Exact dimer ground states of a spin-1 chain with two dimers per cell

Each cell n ∈ ℤ has spins aₙ, bₙ, cₙ and dₙ of length 1 (ħ = 1), in that order. With Tₙ = aₙ + bₙ and Uₙ = cₙ + dₙ,

H = D + λV, D = Σₙ [0.5 Tₙ² + 0.5 Uₙ²], V = Σₙ [cₙ·Tₙ − dₙ·Tₙ + dₙ·Uₙ₊₁].

Singlets on these dimers have energy 0. Bracket the range −λ₋ ≤ λ ≤ λ₊ in which no state is lower.

Bounds are rounded outwards (lower ones down, upper ones up), but values after ≈ are rounded to the nearest. Percentages come from the printed bounds.

If C is a spin, or a sum of spins, outside a dimer of total spin T, and has length at most ℓ, then −r T²/2 ≤ C·T ≤ ℓ T²/2, with r = 1 for ℓ = ½ and ℓ + 1 otherwise, the triplet being the worst case. H ≥ 0 as long as each dimer's term in D pays for its terms in λV.

For λ > 0, the terms of V, grouped by dimer, obey cₙ·Tₙ − dₙ·Tₙ ≥ −(2 + 1) Tₙ²/2 and dₙ₋₁·Uₙ ≥ −2 Uₙ²/2, so λ₊ ≥ 1/3. H is also the sum of the translates of

0.5 T₂² + 0.5 U₂² + λ[c₂·T₂ − d₂·T₂ + d₁·U₂],

which on d₁…d₂ first turns negative at |λ| = 0.5000 for total spin 0, 0.4991 for 1, 0.6041 for 2 and 0.7876 for 3 (and no sooner for any other), so λ₊ ≥ 0.499.

Any state with ⟨λV⟩ < 0 wins once |λ| > ⟨D⟩/|⟨V⟩|. Trial states that gained little or nothing are left out. As a product state that repeats every two cells, couple b₁ + d₁ (spin 2) with c₁ to total spin 1, pointing up, so that, for example, ⟨b₁·c₁⟩ = −3/2, ⟨bᶻ₁⟩ = 3/4 and ⟨cᶻ₁⟩ = −1/2; likewise b₂ + d₂ with c₂, pointing down; point a₁ up and a₂ down. Per cell this has ⟨D⟩ = 13/4 and ⟨V⟩ = −63/16, so λ₊ ≤ 52/63 ≈ 0.8254. The best state of a finite run, with singlets elsewhere, gives λ₊ ≤ 0.5898 on a₁…d₁ (total spin 1), 0.5582 on c₁…d₂ (1) and 0.5491 on a₁…d₂ (0). Matrix-product states of bond dimension χ give λ₊ ≤ 1.5064/2.8314 ≤ 0.5321 (χ = 8), 1.5014/2.8380 ≤ 0.5291 (χ = 16) and 1.5096/2.8635 ≤ 0.5272 (χ = 32). Sharing each term among its copies in a cluster, equally or optimally, gives these lower bounds on λ₊:

best cluster tried of each length | equal shares | optimized | short of 0.5272 by | time
d₁…d₂ | 0.499 | 0.499 | 5.3% | 0.04 s
c₁…d₂ | 0.452 | 0.500 | 5.2% | 0.08 s
b₁…d₂ | 0.452 | 0.500 | 5.2% | 0.2 s
a₁…d₂ | 0.451 | 0.502 | 4.8% | 4 s

So 0.502 ≤ λ₊ ≤ 0.5272. The lower bound comes from the row a₁…d₂, and the upper from the state with χ = 32, by separate certificates that are not printed.

For λ < 0, the terms of −V, grouped by dimer, obey dₙ·Tₙ − cₙ·Tₙ ≥ −(2 + 1) Tₙ²/2 and −dₙ₋₁·Uₙ ≥ −Uₙ²/2, so λ₋ ≥ 1/3. H is also the sum of the translates of

0.5 T₂² + 0.5 U₂² + λ[c₂·T₂ − d₂·T₂ + d₁·U₂],

which on d₁…d₂ first turns negative at |λ| = 0.6930 for total spin 0, 0.5939 for 1, 0.5262 for 2 and 0.7288 for 3 (and no sooner for any other), so λ₋ ≥ 0.526.

As a product state that repeats every two cells, couple b₁ + c₁ (spin 2) with d₁ to total spin 1, pointing up, so that, for example, ⟨b₁·d₁⟩ = −3/2, ⟨bᶻ₁⟩ = 3/4 and ⟨dᶻ₁⟩ = −1/2; likewise b₂ + c₂ with d₂, pointing down; point a₁ up and a₂ down. Per cell this has ⟨D⟩ = 13/4 and ⟨V⟩ = 31/8, so λ₋ ≤ 26/31 ≈ 0.8387. Finite runs give λ₋ ≤ 0.5898 on a₁…d₁ (total spin 1), 0.5642 on c₁…d₂ (1) and 0.5598 on a₁…d₂ (0). Matrix-product states give λ₋ ≤ 1.4562/2.6598 ≤ 0.5475 (χ = 8), 1.4598/2.6866 ≤ 0.5434 (χ = 16) and 1.4619/2.6943 ≤ 0.5426 (χ = 32). Optimally weighted clusters of up to 8 spins add nothing visible to 0.526. So 0.526 ≤ λ₋ ≤ 0.5426. The upper bound comes from the state with χ = 32, by a separate certificate that is not printed.